Quantum free energy of scalar vibrations on a three-dimensional net with coordination 4 and 6 at T = 1/2

The infinite net has sites A to E in each cell (r₁,r₂,r₃). The bonds are A–B(0,−1,0), A–C, A–D(0,−1,−1), A–E(−1,0,−1), B–C, B–C(−1,0,0), B–D, C–D(0,−1,0), C–D(1,−1,0), C–E, D–E, D–E(−1,0,0) and their translates, where a bare letter means cell 0. Each site has one displacement u, with mass 4 on A and 1 on B, C, D, E. Bonds have energy ½κ(u − u′)², with κ = 1 on every bond. With ħ and Boltzmann's constant 1, bound W, the excess of the quantum over the classical free energy per mode.

Bounds are rounded outwards (lower ones down, upper ones up), and the gaps between them come from the printed numbers.

W is the mean of g = T ln(sinh y/y), y = √x, over the eigenvalues x = ω² of D, the matrix of force constants with each row divided by the mass of its site. As a sum of T ln(1 + x/ν²) over Matsubara frequencies ν, g(x) has derivatives of alternating sign. The absolute entries of D map the site weights (1, 3, 5, 5, 3) to (5, 28, 50, 50, 28), at most 10 times as much, so x ≤ 10.

Site A has four springs to mass 1, so Dᵢᵢ = 1 and (D²)ᵢᵢ = 1² + 4×1/4 = 2.
Each of the two sites B and E has one spring to mass 4 and three springs to mass 1, so Dᵢᵢ = 4 and (D²)ᵢᵢ = 4² + 1/4 + 3×1 = 77/4.
Each of the two sites C and D has one spring to mass 4 and five springs to mass 1, so Dᵢᵢ = 6 and (D²)ᵢᵢ = 6² + 1/4 + 5×1 = 165/4.

For k = 0, 1, …, the moments mₖ = ⟨xᵏ⟩ begin 1, 21/5, 123/5, 831/5, 1219, 47171/5, 1515729/20, 12510379/20. The means of (10 − x)xᵏ begin 29/5, 87/5, 399/5, 443, 13779/5, 371111/20.

A Gauss, Radau or Lobatto rule replaces the spectrum by a few weighted nodes with the same moments up to order K, fixing none, one or both ends of x's range as nodes. The others are the roots of a polynomial that is orthogonal under the weight which vanishes at those ends. The rule integrates a Hermite interpolant of g, whose remainder has one sign, so rules with a node at 0 give lower bounds and the others upper bounds.
K = 1: Lobatto gives (29/50) g(0) + (21/50) g(10), so W ≥ 0.276.
   Gauss gives g(21/5), so W ≤ 0.311.
K = 2: Radau gives (58/205) g(0) + (147/205) g(41/7), so W ≥ 0.2994.
   Radau gives (29/35) g(3) + (6/35) g(10) ≈ 0.1897 + 0.1128, so W ≤ 0.3025.
K = 3: Lobatto gives (667/3325) g(0) + 0.7007998 g(133/29) + (387/3925) g(10) ≈ 0 + 0.2358097 + 0.0648802, so W ≥ 0.30068.
   Gauss, from the roots of 29x² − 262x + 387, gives 0.559695 g(1.86005) + 0.440305 g(7.17443) ≈ 0.081934 + 0.219135, so W ≤ 0.30107.
K = 4: Radau, from the roots of 387x² − 4297x + 9854, gives 0.1346 g(0) + 0.56317461 g(3.2368116) + 0.302180 g(7.86655) ≈ 0 + 0.138236 + 0.162665, so W ≥ 0.300901.
   Radau, from the roots of 2001x² − 14761x + 16752, gives 0.438739 g(1.40093) + 0.503776 g(5.97588) + 0.0574853 g(10) ≈ 0.049021 + 0.214103 + 0.037827, so W ≤ 0.300951.
K = 5: Lobatto, from the roots of 8376x² − 78747x + 147899, gives 0.1055 g(0) + 0.477515 g(2.59372) + 0.378570 g(6.80779) + 0.038424 g(10) ≈ 0 + 0.095521 + 0.180116 + 0.025284, so W ≥ 0.300921.
   Gauss, from the roots of 9951x³ − 138999x² + 510946x − 380454, gives 0.322407 g(0.994518) + 0.4741219 g(4.579939) + 0.2034708 g(8.393888) ≈ 0.0258863 + 0.1593410 + 0.1157009, so W ≤ 0.300929.

Gaps are relative to the last row's midpoint, W ≈ 0.301.
K | W ≥ | W ≤ | gap/W
6 | 0.30092520 | 0.30092616 | 0.00032%
7 | 0.30092566 | 0.30092581 | 5.0×10⁻⁵%
These rules and 16 exact moments took 0.2 s. The Wigner–Kirkwood series begins 7/20 − 41/600 + 277/9450 − 1219/75600 ≈ 0.2949. At K = 6, knowing only x ≤ 20 gives W ≤ 0.30092685, and having no ceiling W ≤ 0.30092814, which multiply the gap by 1.7 and 3.1.

The derivatives of √x and ln x alternate too, so the K = 7 rules put the zero-point energy per mode at 0.9512 ≤ ⟨ω⟩/2 ≤ 0.9610. For the classical free energy T⟨ln(ω/T)⟩ they give only the upper bound 0.6301, since the lower rule has a node at ω = 0.